Blume–Capel model on the rectangular lattice, with J₁, J₂, J₄, J₅, h and D

The infinite rectangular lattice consists of the integer points (x, y), with metric R² = x² + 2y². Each site has a spin S = 0 or ±1, and H = Σ J SᵢSⱼ + Σ D Sᵢ² − Σ h Sᵢ, counting each pair once, with couplings labelled by symmetry class.

class | R² | example | pairs per site
1 | 1 | (0,0) to (1,0) | 1
2 | 2 | (0,0) to (0,1) | 1
4 | 4 | (0,0) to (2,0) | 1
5 | 6 | (0,0) to (2,1) | 2

Bound the ground-state energy per site, E₀, for (J₁, J₂, J₄, J₅, h, D) = (3, −1, 1, 2, 1, 2), (12, −5, 5, 5, 17, 16), (4, 1, 2, 1, 14, 1) and (6, 2, 1, −1, 6, 5).

With spatial averages M = ⟨S⟩, Q = ⟨S²⟩ and C = ⟨SᵢSⱼ⟩, the energy per site is E = J₁C₁ + J₂C₂ + J₄C₄ + 2J₅C₅ − hM + DQ. An inequality that holds in every state of a small cluster can be averaged over all the cluster's symmetry images. That makes it a linear constraint on these moments in any configuration, periodic or not. Below, a, b, c, … are the values on a cluster's sites, in order, and brackets give the classes of their pairs. Each step adds a constraint that the last optimum violates, and minimizes E again. The steps were picked from a wider search, with the final certificate known.

For (3, −1, 1, 2, 1, 2), E = −M + 2Q + 3C₁ − C₂ + C₄ + 4C₅. Term by term, E ≥ −10 at the moments (M, Q, C₁, C₂, C₄, C₅) = (1, 0, −1, 1, −1, −1).
On the site a (0,0), the integer N = a has ⟨N⟩ = M and ⟨N²⟩ = Q, so N(N−1) ≥ 0 gives L₁ = −M + Q ≥ 0. It was −1 at the last optimum; now linear programming gives E ≥ −9 at (0, 0, −1, 1, −1, −1).
On (0,0), (2,1) [in class 5], (a+b)(a+b−1) ≥ 0 gives L₂ = −M + Q + C₅ ≥ 0. It was −1; now E ≥ −8 at (−1, 0, −1, 1, −1, −1).
On (0,0), (1,0) [in class 1], (a+b)(a+b+1) ≥ 0 gives L₃ = M + Q + C₁ ≥ 0. It was −2; now E ≥ −7 at (0, 1, −1, 1, −1, −1).
On the straight row a (0,0), b (1,0), c (2,0) [ab, bc in class 1; ac in 4], (a+b+c)(a+b+c−1) ≥ 0 gives L₄ = −3M + 3Q + 4C₁ + 2C₄ ≥ 0. It was −3; now E ≥ −11/2 at (0, 1, −1, 1, 1/2, −1).
On (0,0), (2,0), (0,1) [ac in 2; ab in 4; bc in 5], (b+2c−a)(b+2c−a−1) ≥ 0 gives L₅ = −M + 3Q − 2C₂ − C₄ + 2C₅ ≥ 0. It was −3/2; now E ≥ −16/3 at (−1/3, 1, −2/3, 1, −2/3, −1).
On the sites of L₂, a + b + ab ≥ −1 in all 3² states, so L₆ = 1 + 2M + C₅ ≥ 0. It was −2/3; now E ≥ −19/4 at (0, 1, −1, 1/4, 1/2, −1).
On the sites of L₅, (2b+3c−a)(2b+3c−a−1) ≥ 0 gives L₇ = −2M + 7Q − 3C₂ − 2C₄ + 6C₅ ≥ 0. It was −3/4, but (0, 1, −1/4, 1, −1, −1) still reaches −19/4.
On the sites of L₄, (2a+b+2c)(2a+b+2c−1) ≥ 0 gives L₈ = −5M + 9Q + 8C₁ + 8C₄ ≥ 0. It was −1; now E ≥ −113/24 at (0, 1, −3/8, 5/6, −3/4, −1).
On the sites of L₄, ab + ac + bc ≥ −1 in all 3³ states, so L₉ = 1 + 2C₁ + C₄ ≥ 0. It was −1/2; now E ≥ −4 at (0, 1, 0, 1, −1, −1).
The certificate is E + 4 = (1/2)L₂ + (1/2)L₅ + (3/2)L₉ + (5/2)(1 + C₅), in which no term is negative. From above, a search of periodic cells suggests S = −1 where x ≡ 0, 1 mod 4; otherwise S = +1 (4-site cell). Per cell SᵢSⱼ sums to 0 over 4, 4 over 4, −4 over 4 and −8 over 8 pairs, which matches the optimum, so E₀ = −4.
Relative to the ordering energy (a uniformly random configuration’s energy minus this one’s), 4/3 + 4 = 16/3, the gap went 113%, 94%, 75%, 56%, 28%, 25%, 14%, 14%, 13%, 0, and dropping one constraint reopens it to 1.6% (L₂) or 13% (L₉). Dropping just L₅ costs nothing. The simpler choice of S = −1 where x + y ≡ 0 mod 2; otherwise S = +1 (2-site cell) has moments (0, 1, −1, −1, 1, −1), so the certificate's nonzero term is L₅ = 2, and it lies (1/2)·2 = 1 above the lower bound.

For (12, −5, 5, 5, 17, 16), E = −17M + 16Q + 12C₁ − 5C₂ + 5C₄ + 10C₅. With L₁ to L₉, E ≥ −20/3 at (1/3, 1, −1/6, 1, −2/3, −2/3).
On the straight row a (−1,0), b (0,0), c (1,0), d (2,0), e (3,0), add these lines, whose means follow the arrows:
  −(b + d) − 2(a + e) − 4c → −10M
  4c² + b² + d² → 6Q
  2(ab + bc + cd + de) → 8C₁
  4(ac + ce) + 2bd → 10C₄
Over 3⁵ states the least sum is −4, so L₁₀ = 2 − 5M + 3Q + 4C₁ + 5C₄ ≥ 0. It was −2/3; now E ≥ −19/3 at (1/3, 1, −5/18, 8/9, −4/9, −2/3).
On the rectangle a (0,0), b (2,0), c (0,1), d (2,1) [ac, bd in 2; ab, cd in 4; ad, bc in 5], N = a−b−c+d has ⟨N⟩ = 0 and ⟨N²⟩ = 4Q − 4C₂ − 4C₄ + 4C₅, so N(N−1) ≥ 0 gives L₁₁ = Q − C₂ − C₄ + C₅ ≥ 0. It was −1/9; now E ≥ −6 at (1, 1, 0, 1, 0, 0).
On the sites of L₁₀, add:
  −2(b + d) − 3(a + e) − 7c → −17M
  7c² + b² + d² → 9Q
  4(bc + cd) + 3(ab + de) → 14C₁
  6(ac + ce) + 2bd → 14C₄
Over 3⁵ states the least sum is −6, so L₁₂ = 6 − 17M + 9Q + 14C₁ + 14C₄ ≥ 0. It was −2; now E ≥ −16/3 at (1/3, 1, −1/3, 2/3, −1/3, −2/3).
On a (−2,0), b (−1,0), c (0,0), d (1,0), e (2,0), f (0,1), add:
  −3(a + b + d + e) − 4(c + f) → −20M
  4(c² + f²) + 2(b² + d²) → 12Q
  6(bc + cd) + 3(ab + de) → 18C₁
  4bd + 2(ac + ce) → 8C₄
  4(af + ef) → 8C₅
Over 3⁶ states the least sum is −6, so L₁₃ = 3 − 10M + 6Q + 9C₁ + 4C₄ + 4C₅ ≥ 0. It was −4/3; now E ≥ −34/7 at (1/7, 5/7, −1/7, 5/7, −4/7, −4/7).
The certificate is E + 34/7 = (20/7)L₂ + (1/168)L₈ + (19/28)L₁₀ + 5L₁₁ + (53/168)L₁₂ + (15/28)L₁₃. Take S = −1 where x ≡ 0, 3 mod 7; S = 0 for 4, 6; otherwise S = +1 (7-site cell). Per cell SᵢSⱼ sums to −1 over 7, 5 over 7, −4 over 7 and −8 over 14 pairs, which matches the optimum, so E₀ = −34/7.
Relative to the ordering energy, 32/3 + 34/7 = 326/21, the gap went 12%, 9.5%, 7.4%, 3.1%, 0, and dropping one constraint reopens it to 4.8% (L₂), 0.37% (L₁₀), 1.1% (L₁₁), 0.92% (L₁₂) or 3.1% (L₁₃). Dropping just L₈ costs nothing. As C₄ = −4/7 − (3/7)L₂ − (11/168)L₈ + (43/28)L₁₀ − (79/168)L₁₂ + (3/28)L₁₃, any configuration within ε of E₀ has −4/7 − 11ε ≤ C₄ ≤ −4/7 + (43/19)ε.

For (4, 1, 2, 1, 14, 1), E = −14M + Q + 4C₁ + C₂ + 2C₄ + 2C₅. With L₁ to L₁₃, E ≥ −474/35 at (1, 1, 3/35, −1, 2/35, 0).
On the sites of L₃, −a − b + ab ≥ −1 in all 3² states, so L₁₄ = 1 − 2M + C₁ ≥ 0. It was −32/35; now E ≥ −58/5 at (1, 1, 1, −1, −4/5, 0).
On the sites of L₂, −a − b + ab ≥ −1 in all 3² states, so L₁₅ = 1 − 2M + C₅ ≥ 0. It was −1; now E ≥ −48/5 at (1, 1, 1, −1, −4/5, 1).
On (0,0), (2,0) [in class 4], −a − b + ab ≥ −1 in all 3² states, so L₁₆ = 1 − 2M + C₄ ≥ 0. It was −9/5; now E ≥ −15/2 at (1/2, 1/2, 0, −1, 0, 0).
On a (0,0), b (1,0), c (2,0), d (0,1), e (1,1), f (2,1), add:
  −5(b + e) − 10(a + c + d + f) → −50M
  2(a² + c² + d² + f²) → 8Q
  4(ab + bc + de + ef) → 16C₁
  4(ad + cf) − 3be → 5C₂
  4(ac + df) → 8C₄
  4(af + cd) → 8C₅
Over 3⁶ states the least sum is −17, so L₁₇ = 17 − 50M + 8Q + 16C₁ + 5C₂ + 8C₄ + 8C₅ ≥ 0. It was −9; now E ≥ −44/7 at (6/7, 1, 5/7, −1, 5/7, 5/7).
On (0,0), (0,1) [in class 2], −a − b + ab ≥ −1 in all 3² states, so L₁₈ = 1 − 2M + C₂ ≥ 0. It was −12/7; now E ≥ −6 at (1/2, 1, 0, 0, 0, 0).
The certificate is E + 6 = (4/3)L₁₄ + (2/3)L₁₅ + (2/3)L₁₆ + (1/6)L₁₇ + (1/6)L₁₈ + (1/3)(1 − Q). Take S = −1 where x − y ≡ 0 mod 4; otherwise S = +1 (4-site cell). Per cell SᵢSⱼ sums to 0 over 4, 0 over 4, 0 over 4 and 0 over 8 pairs, which matches the optimum, so E₀ = −6.
Relative to the ordering energy, 2/3 + 6 = 20/3, the gap went 113%, 84%, 54%, 23%, 4.3%, 0, and dropping one constraint reopens it to 15% (L₁₄), 6.0% (L₁₅), 15% (L₁₆), 10% (L₁₇) or 4.3% (L₁₈). For general couplings the multipliers are (2h − J₁ − 4J₂ − 4J₄ − 8J₅)/3 on L₁₄, (2J₅ + h − 2J₁ − 2J₂ − 2J₄)/3 on L₁₅, (J₄ + h − 2J₁ − 2J₂ − 4J₅)/3 on L₁₆, (2J₁ + 2J₂ + 2J₄ + 4J₅ − h)/24 on L₁₇, (14J₂ + 5h − 10J₁ − 10J₄ − 20J₅)/24 on L₁₈ and (2J₁ + 2J₂ + 2J₄ + 4J₅ − h − 3D)/3 on (1 − Q). Varying h alone, the proof holds for 66/5 ≤ h ≤ 15.

For (6, 2, 1, −1, 6, 5), E = −6M + 5Q + 6C₁ + 2C₂ + C₄ − 2C₅. With L₁ to L₁₈, E ≥ −21/4 at (1/4, 1/4, −1/2, −1/2, 1, 1).
On the sites of L₃, (a+b)(a+b−1) ≥ 0 gives L₁₉ = −M + Q + C₁ ≥ 0. It was −1/2; now E ≥ −13/3 at (0, 2/3, −2/3, −1, 1/3, 1).
On the sites of L₁₈, (a+b)(a+b−1) ≥ 0 gives L₂₀ = −M + Q + C₂ ≥ 0. It was −1/3; now E ≥ −4 at (0, 1, −1, −1, 1, 1).
On a (−1,0), b (0,0), c (1,0), d (2,0), e (0,1), f (1,1), g (2,1), k (3,1), add:
  −2(a + d + e + k) − 4(b + c + f + g) → −24M
  6(c² + f²) + 3(b² + g²) + 2(a² + k²) + d² + e² → 24Q
  6(cd + ef) + 4(ab + bc + fg + gk) → 28C₁
  8cf + 3(be + dg) → 14C₂
  −4(af + ck) − 6de → −14C₅
Over 3⁸ states the least sum is −8, so L₂₁ = 4 − 12M + 12Q + 14C₁ + 7C₂ − 7C₅ ≥ 0. It was −12; now E ≥ −23/14 at (1/2, 1/2, 0, 0, 0, 4/7).
On a (−1,0), b (0,0), c (1,0), d (2,0), e (3,0), f (−1,1), g (0,1), k (1,1), l (2,1), m (3,1), add:
  −2(a + e + f + m) − 6(c + k) − 7(b + d + g + l) → −48M
  7(c² + k²) + 3(b² + d² + g² + l²) + 2(a² + e² + f² + m²) → 34Q
  6(bc + cd + gk + kl) + 4(ab + de + fg + lm) → 40C₁
  7ck + 4(bg + dl) → 15C₂
  2(bd + gl) → 4C₄
  −4(ak + cf + cm + ek) → −16C₅
Over 3¹⁰ states the least sum is −11, so L₂₂ = 11 − 48M + 34Q + 40C₁ + 15C₂ + 4C₄ − 16C₅ ≥ 0. It was −36/7; now E ≥ −13/10 at (1/5, 4/5, −3/5, −3/5, 3/10, −1/5).
The certificate is E + 13/10 = (11/30)L₄ + (1/30)L₁₈ + (1/30)L₂₀ + (2/15)L₂₁ + (1/15)L₂₂. Take S = 0 where x + 5y ≡ 0, 2 mod 10; S = −1 for 3, 6, 9; otherwise S = +1 (10-site cell). Per cell SᵢSⱼ sums to −2 over 10, −6 over 10, −5 over 10 and 12 over 20 pairs, and the moments are (1/5, 4/5, −1/5, −3/5, −1/2, 3/5), so E₀ = −13/10.
Relative to the ordering energy, 10/3 + 13/10 = 139/30, the gap went 85%, 65%, 58%, 7.4%, 0, and dropping one constraint reopens it to 4.9% (L₄), 0.059% (L₁₈), 0.46% (L₂₀), 6.1% (L₂₁) or 7.4% (L₂₂). The simpler choice of S = 0 where 2x + 3y ≡ 0 mod 6; S = −1 for 1, 2; otherwise S = +1 (6-site cell) has moments (1/6, 5/6, −1/3, −2/3, −1/3, 1/3), so the certificate's nonzero terms are L₂₁ = 1/3 and L₂₂ = 4/3, and it lies (2/15)·(1/3) + (1/15)·(4/3) = 2/15 above the lower bound.

The searches whose results were kept took 2 s.